The magnetization curve of a spin-(½, ½, 1) Heisenberg strip with three sites, one square and one pendant spin per cell

Each cell n ∈ ℤ has spins aₙ, bₙ and cₙ of lengths ½, ½ and 1 (ħ = 1), and

H = H₀ − h Sᶻ_total, with H₀ = Σₙ [aₙ·bₙ + aₙ·bₙ₊₁ + bₙ·aₙ₊₁ + bₙ·cₙ].

Bound M, the ground state's Sᶻ per cell, for h ≥ 0.

Bounds on energies, M and h are rounded outwards (lower ones down, upper ones up). Widths come from the printed bounds.

Let e(h) be the ground-state energy per cell. At h = 2.1, the translates of

K = a₂·b₂ + a₂·b₃ + b₁·a₂ + 0.5 b₁·c₁ + 0.5 b₂·c₂ − 2.1 aᶻ₂ − 0.8 bᶻ₁ − 0.9 bᶻ₂ − 0.4 bᶻ₃ − cᶻ₁ − 1.1 cᶻ₂

add up to H. The cluster also holds a₃, which this operator leaves free but the sectors count. The lowest sectors of K begin at −3.831 for total Sᶻ = ½ (66 states), −3.837 for 3/2 (47), −3.837 for 5/2 (23) and −3.702 for 7/2 (7). So e(2.1) ≥ −3.837.

Below, L ≤ e comes in the same way from clusters of up to ten spins, with optimized weights. These are separate certificates, which are not printed, and L(2.1) = −3.809 improves on the bound from K. A matrix-product state with ⟨H₀⟩ ≤ ε and magnetization m (both rounded safely) gives e ≤ U = ε − hm, rounded up. Reversing all spins shows that M ≥ 0 for h > 0. A ground state at h is a trial state at h′, so (h′ − h)M ≤ U(h) − L(h′), and the best h′ on each side gives the last column. A cluster certificate proves M = 2 for h > 3.687.

h | ε | m | U | L | proved M
0 | −1.6944 | 1 | −1.6944 | −1.726 | within ±1.01
0.3 | −1.6944 | 1 | −1.9944 | −2.01 | 0.89 to 1.01
0.6 | −1.6944 | 1 | −2.2944 | −2.308 | 0.948 to 1.010
0.9 | −1.6944 | 1 | −2.5944 | −2.607 | 0.974 to 1.013
1.2 | −1.6944 | 1 | −2.8944 | −2.908 | 0.982 to 1.017
1.5 | −1.6944 | 1 | −3.1944 | −3.207 | 0.987 to 1.025
1.8 | −1.6944 | 1 | −3.4944 | −3.508 | 0.989 to 1.049
2.1 | −1.6944 | 1 | −3.7944 | −3.809 | 0.99 to 1.17
2.4 | −1.2609 | 1.1873 | −4.1104 | −4.143 | 1.00 to 1.43
2.7 | −0.7378 | 1.3933 | −4.4997 | −4.538 | 1.18 to 1.59
3 | −0.2952 | 1.5488 | −4.9416 | −4.976 | 1.34 to 1.72
3.3 | 0.1469 | 1.6892 | −5.4274 | −5.456 | 1.50 to 1.83
3.6 | 0.7414 | 1.8609 | −5.9578 | −5.974 | 1.67 to 1.98
3.9 | 1.25 | 2 | −6.55 | −6.55 | 2

The trial energy −1.6944 − h exceeds L(0) by at most 0.0316 and L(2.1) by at most 0.0146, so 1 − 0.0316/h ≤ M ≤ 1 + 0.0146/(2.1 − h) in between. For 0.525 ≤ h ≤ 1.575, this keeps M within 0.939 to 1.028, where 1 is 1/2 of saturation. The trial state at h = 0 has, averaged over n, ⟨aᶻₙ⟩ = 0.428, ⟨bᶻₙ⟩ = −0.346, ⟨cᶻₙ⟩ = 0.918, ⟨aₙ·bₙ⟩ = −0.321, ⟨aₙ·bₙ₊₁⟩ = −0.309, ⟨bₙ·aₙ₊₁⟩ = −0.309 and ⟨bₙ·cₙ⟩ = −0.756.

At h = 1.2, the rows 0.3 and 2.1 give (−2.01 + 2.8944)/0.9 ≤ M ≤ (−2.8944 + 3.809)/0.9. That interval depends on the cluster (a run of sites in the order a₁, b₁, c₁, a₂, …) as follows.

best of up to three clusters of each length, by the sum of both L | L(0.3) | L(2.1) | M(1.2) | width, as a part of saturation | time
a₁…b₂ | −2.29 | −4.035 | 0.67 to 1.27 | 30% | 0.07 s
a₁…c₂ | −2.235 | −4.035 | 0.73 to 1.27 | 27% | 0.07 s
a₁…a₃ | −2.05 | −3.95 | 0.93 to 1.18 | 13% | 0.2 s
a₁…b₃ | −2.025 | −3.823 | 0.966 to 1.032 | 3.3% | 0.6 s
a₁…c₃ | −2.022 | −3.818 | 0.969 to 1.027 | 2.9% | 0.9 s
first table (up to 10 spins) | −2.01 | −3.809 | 0.982 to 1.017 | 1.8% | 3 s

The rounded table can't prove an exactly flat plateau, but it limits how wide one can be. A state of magnetization M has ⟨H₀⟩ ≥ L + hM for every row of the first table. To be a ground state it must lie at or below every trial energy, which is possible only between the fields listed here for chosen values of M.

M | ⟨H₀⟩ ≥ | lowest h | highest h
0 | −1.726 | 0 | (−1.6944 + 1.726)/1 ≤ 0.04
1 | −1.707 | 0 | (−1.2609 + 1.707)/(1.1873 − 1) ≤ 2.39